Two fermions and an impurity in a one-dimensional trap

Two identical fermions A of mass 3 and an atom B of mass 1 move on a continuous line, each in a harmonic trap with ħ = ω = 1. Pairs repel by gδ(x − x′), with g(AB) = 0.5. E is the lowest level of even parity of the internal motion, without the centre of mass's ½.

Bounds are rounded outwards (lower ones down, upper ones up). Gaps come from the printed numbers.

In mass-scaled coordinates this is a plane oscillator, where a pair of reduced mass μ makes a δ line of strength γ = g√μ: 0.5√(3/4) = 0.43301 for AB. Each ordering fills a wedge of angle φ, with cos²φ = (3/2) × (3/4)/3² = 1/8 (69.295°) for AAB and cos²φ = (3/4) × (3/4)/1² = 9/16 (41.410°) for ABA. Free levels are 3, 5, 5, 7, 7, 7, 9, 9, …, and hard cores on all three pairs give 1 + 180°/69.295° in AAB, so 3 ≤ E ≤ 3.598.

In the free state with (1, 1) quanta along and across AA, √π V = 2 × 0.43301 × 21/64 ≈ 0.284, so first order estimates 3 + 0.284/√π = 3.160.

Weinstein weakens each line by letting it act on only n Hermite modes. With G their free resolvent, each negative eigenvalue of 1/γ + G(ε) is a level lifted above ε. Take ε = 3.04 and the mode exp(−x²/2), which leaves 2.54 for the motion across. On one line G = Γ(−1.02)/2Γ(−0.52) = −6.9893. Between lines √π G = Σⱼ C(2j, j) 4⁻ʲ cos²ʲφ/(2j + 1 − ε):
AB and the other AB: −1/2.04 − (9/32)/0.04 + (243/2048)/1.96 + 0.0556/3.96 + 0.0274/5.96 + …, so the whole series gives G = −4.1971.
On the normalized difference of the AB modes, 1/γ + G = 2.3094 − 6.9893 + 4.1971 ≈ −0.48. Of one free level under 3.04, none can stay, so E ≥ 3.04. At 3.09, 1.234 lifts zero of one, too few.

Rayleigh–Ritz with polynomials in each wedge's polar coordinates gives upper bounds. Gaps are relative to the shift from 3, about 0.130.
n | trial functions | lower | upper | gap | time
1 | hard cores | 3.04 | 3.60 | 431% | 40 ms
2 | 10 | 3.1303 | 3.1352 | 3.8% | 40 ms
4 | 36 | 3.1304174 | 3.1304221 | 0.0036% | 50 ms
8 | 78 | 3.13041847 | 3.13041856 | 6.9×10⁻⁵% | 70 ms
So 3.13041847 ≤ E ≤ 3.13041856.

The same methods enclose the other low levels of this symmetry.
level | free | bounds (lower at n = 8) | all cores hard
second | 5 | [5.109542, 5.109543] | 3 + 180°/69.295° ≈ 5.598 in AAB
third | 5 | [5.249447, 5.249448] | 1 + 360°/69.295° ≈ 6.195 in AAB
fourth | 7 | [7.096405, 7.096407] | 5 + 180°/69.295° ≈ 7.598 in AAB
fifth | 7 | [7.144131, 7.144132] | 3 + 360°/69.295° ≈ 8.195 in AAB
sixth | 7 | [7.257085, 7.257086] | 1 + 540°/69.295° ≈ 8.793 in AAB

Scaling all couplings:
g(AB) | lower at n = 16 | upper
0.05 | 3.0156843 | 3.0156844
0.25 | 3.0720418 | 3.0720419
1 | 3.2179860 | 3.2179862
5 | 3.4523420 | 3.4523426